Eight s and d bosons between the U(5) and SU(3) limits: the lowest L = 6 level

In the interacting boson model of a nucleus, eight bosons occupy one s and five d states. With n_d the number of d bosons, d̃_m = (−1)^m d_(−m) and T_k = [d† × d̃] coupled to rank k,
H = 40 n_d − Q·Q + 5 T₄·T₄, Q = d†s + s†d̃ − (√7/2) T₂,
in units of the quadrupole strength. Bound E, the lowest energy with angular momentum L = 6.

Bounds are rounded outwards (lower ones down, upper ones up), and gaps come from the printed numbers. In the pair matrices, diagonal elements are rounded down, and the others away from zero.

Q is a generator of SU(3), and Q·Q = C/2 − 3L(L + 1)/8, with the Casimir C = λ² + μ² + λμ + 3λ + 3μ. Also T₄·T₄ = 18n_d(n_d + 5)/35 − [3τ(τ + 3) + L(L + 1)]/14, with τ the d bosons' seniority. So at L = 6, H = f − 0.5 C, with f = (370/7) n_d + (18/7) n_d² − (15/14) τ(τ + 3) + 0.75, and E is at least the sum of the parts' minima. This L allows τ = 3, 4, 5, 6, 7, … with n_d = τ, τ + 2, …, and f is least at n_d = 3, τ = 3. With C ≤ 16·19 (at λ = 16, μ = 0), E ≥ 4569/28 − 152 ≥ 11.17.

H is also a sum over 28 pairs, once one-body terms are shared among 7 partners. On the pair states (s², d²) of spin 0, (sd, d²) of spin 2 and d² of spin 4, the pair Hamiltonian, rounded so that its lowest eigenvalues can only fall, is [−1.4286, −4.4722; −4.4722, 27.7142], [3.8928, 3.7417; 3.7417, 19.1071] and 12.3571, with lowest eigenvalues ≥ −2.0995, 3.0223 and 12.3571. So E ≥ 28·(−2.0995) ≥ −58.79. Fixing ⟨L·L⟩ = 42 gives 9.00.

Squares of one-body operators can't be negative, so they can be subtracted from H first, as can any multiple of L·L − 42, which vanishes in this sector. The best choice, rounded, is O₁†·O₁ + 1.39 (L·L − 42), with O₁ = −0.3 d†s + 1.4 s†d̃. The pair matrices become [0.5278, −2.5939; −2.5939, 43.5364], [2.3921, 3.7417; 3.7417, 26.5892] and 0.3792, with lowest eigenvalues ≥ 0.3719, 1.8267 and 0.3792. So E ≥ 28·0.3719 ≥ 10.41. Unrounded, the bound is 10.47. Reoptimized, it falls to 9.00 without the squares of rank 2, while any other one kind can be left out to these digits.

The lowest L = 6 states of the three symmetry limits, and diagonalization (52 states), give upper bounds. The relaxations' moments are uncertified.
source | bound on E | ⟨n_d⟩ | ⟨n_d²⟩ | ⟨Q·Q⟩ | ⟨T₄·T₄⟩
U(5) vibrator | ≤ 81.18 | 3.00 | 9.00 | 66.25 | 5.49
O(6) γ-soft rotor | ≤ 136.41 | 4.11 | 18.31 | 93.68 | 13.13
SU(3) rotor | ≤ 189.38 | 5.44 | 31.17 | 136.25 | 21.57
diagonalization | ≤ 69.63 | 3.18 | 10.37 | 89.74 | 6.41
with squares (20 ms) | ≥ 10.47 | 1.29 | 10.32 | 55.00 | 2.78
pairs and L·L (20 ms) | ≥ 9.00 | 1.37 | 10.98 | 63.07 | 3.44
So 11.17 ≤ E ≤ 69.63, with the lower bound from the separate Casimirs. Relative to the quadrupole energy 89.74, the gaps are 65% for the separate Casimirs, 68% for pairs with ⟨L·L⟩ fixed and 66% with squares. Those last two fix only the mean of L·L, and mixing 21/136 of the true L = 16 level into the L = 0 one meets that at the energy (21/136)·346.00 + (115/136)·(−46.15) ≈ 14.40, which no positivity condition could exclude.

Two lower bounds and the upper bound, for even L up to 8:
L | Casimirs | with squares | E ≤
0 | −152.00 | −46.23 | −46.15
2 | −100.75 | −38.26 | −11.17
4 | −46.36 | −19.44 | 27.19
6 | 11.17 | 10.47 | 69.63
8 | 71.85 | 53.08 | 116.32
E(2) − E(0) lies between 7.89 and 35.06, and the ratio [E(4) − E(0)]/[E(2) − E(0)] between 0.76 and 9.30.